Band bottom of a square array of quantum dots with plane group p4mm

A particle in the infinite continuum has H = −∇²/(4π²) + V. The cell is spanned by perpendicular vectors of length 1. With centres in fractional coordinates, V = −5 in a disc of radius 0.11 centred at (1/2, 1/2); V = −10 in discs of radius 0.08 centred at (1/4, 1/4), (1/4, 3/4), (3/4, 1/4) and (3/4, 3/4); and V = 0 elsewhere. Bound its least energy E₀.

Bounds are rounded outwards (lower ones down, upper ones up), and each term in a sum's upper bound is rounded up. Percentage widths come from the printed numbers.

The discs fill f = π×0.11² ≈ 0.03801 and 4×π×0.08² ≈ 0.08042 of the cell. So ⟨V⟩ ≈ −0.9943, its variance is σ² ≈ 8.004, and −10 ≤ E₀ ≤ −0.99. Wave vectors are listed in the reciprocal basis, so exp(2πi G·r) is periodic for integers G = (h, j), and |G|² = h² + j². The ground state is periodic, and every wave but the constant has kinetic energy t = |G|² ≥ 1. Temple's bound fails, since 1 − 10 doesn't exceed ⟨V⟩. Capping all those t at 1 lowers H to 1 + V minus the projector on the constant. So E is a lower bound if 1 + V − E is positive, with harmonic mean at least 1. At E = −9.09 that mean is 1/(0.03801/5.09 + 0.08042/0.09 + 0.88157/10.09) ≈ 1.012.

The Fourier coefficients are V(G) = Σ V f F S, where F = 2J₁(x)/x at x = 2π|G| × radius, and S is the mean of exp(−2πi G·r) over the centres. Let w sum |V(G)|² over a set of equivalent G, so that by Parseval the w total σ². Off the constant, H ≥ t − 10, so by the Schur complement any E below −9 with Σ w/(t − 10 − E) ≤ ⟨V⟩ − E is a lower bound. Try E = −9.02, with F and w calculated from unrounded values:

G | count | t | x | F | S | w | w/(t − 0.98) ≤
(1, 0) | 4 | 1 | 0.69, 0.50 | 0.941, 0.969 | −1, 0 | 0.12808 | 6.404
(1, 1) | 4 | 2 | 0.98, 0.71 | 0.885, 0.938 | 1, 0 | 0.11324 | 0.112
(2, 0) | 4 | 4 | 1.38, 1.01 | 0.779, 0.879 | 1, −1 | 1.249 | 0.414
(2, 1) | 8 | 5 | 1.55, 1.12 | 0.730, 0.850 | −1, 0 | 0.154 | 0.039
(2, 2) | 4 | 8 | 1.95, 1.42 | 0.593, 0.768 | 1, 1 | 2.132 | 0.304
(3, 0) | 4 | 9 | 2.07, 1.51 | 0.551, 0.741 | −1, 0 | 0.0438 | 0.006
(3, 1) | 8 | 10 | 2.19, 1.59 | 0.511, 0.716 | 1, 0 | 0.0753 | 0.009
(3, 2) | 8 | 13 | 2.49, 1.81 | 0.401, 0.642 | −1, 0 | 0.0464 | 0.004

The remaining 4.06, or 51% of σ², has t ≥ 16 and adds at most 0.271. The total, 7.563, is under ⟨V⟩ − E ≥ 8.025, so E₀ ≥ −9.02, which beats −9.09.

Now keep all waves below t = Λ, and write [g] for a function's matrix in them. Schur's bound subtracts ([V²] − [V]²)/(Λ − 10 − E) from [V]. Capping the kinetic energy at Λ replaces [V] by [1/(Λ + V − E)]⁻¹ − Λ + E, since a positive g is at least [1/g]⁻¹. Either way, E is a lower bound if t plus that matrix has no eigenvalue below E.

waves | Λ | Ritz (upper) | Schur | capped | width/(⟨V⟩ − E₀) | time
1 | 1 | −0.99 | −9.90 | −9.09 | 448% | 5 ms
9 | 4 | −1.19 | −8.62 | −6.66 | 303% | 7 ms
21 | 8 | −1.51 | −6.33 | −4.62 | 172% | 8 ms
69 | 25 | −2.66 | −3.20 | −3.04 | 21% | 15 ms
193 | 64 | −2.785 | −2.866 | −2.860 | 4.1% | 71 ms
593 | 193 | −2.802 | −2.817 | −2.817 | 0.83% | 0.8 s

So −2.817 ≤ E₀ ≤ −2.802. The table's percentages take ⟨V⟩ − E₀ as 1.8077. From 69 waves on, the width falls about as Λ^−1.6. The Ritz state has kinetic energy 2.6, and 2.2% and 53% of its weight in the two sets of discs, which fill 3.8% and 8.0%.

Second-order perturbation theory has Σw/t ≈ 0.128 + 0.057 + 0.312 + 0.031 + 0.267 + 0.005 + 0.008 + 0.004, plus at most 0.254. Its energy, in [−2.07, −1.80], is provably too high.

At other strengths:

V scaled by | ⟨V⟩ | capped, one wave | E₀ from 193 waves
−1 | 0.99 | 0.10 | [0.469, 0.478]
0.25 | −0.25 | −1.63 | [−0.321, −0.318]
1 | −0.99 | −9.09 | [−2.860, −2.785]
4 | −3.98 | −39.09 | [−27.73, −26.95]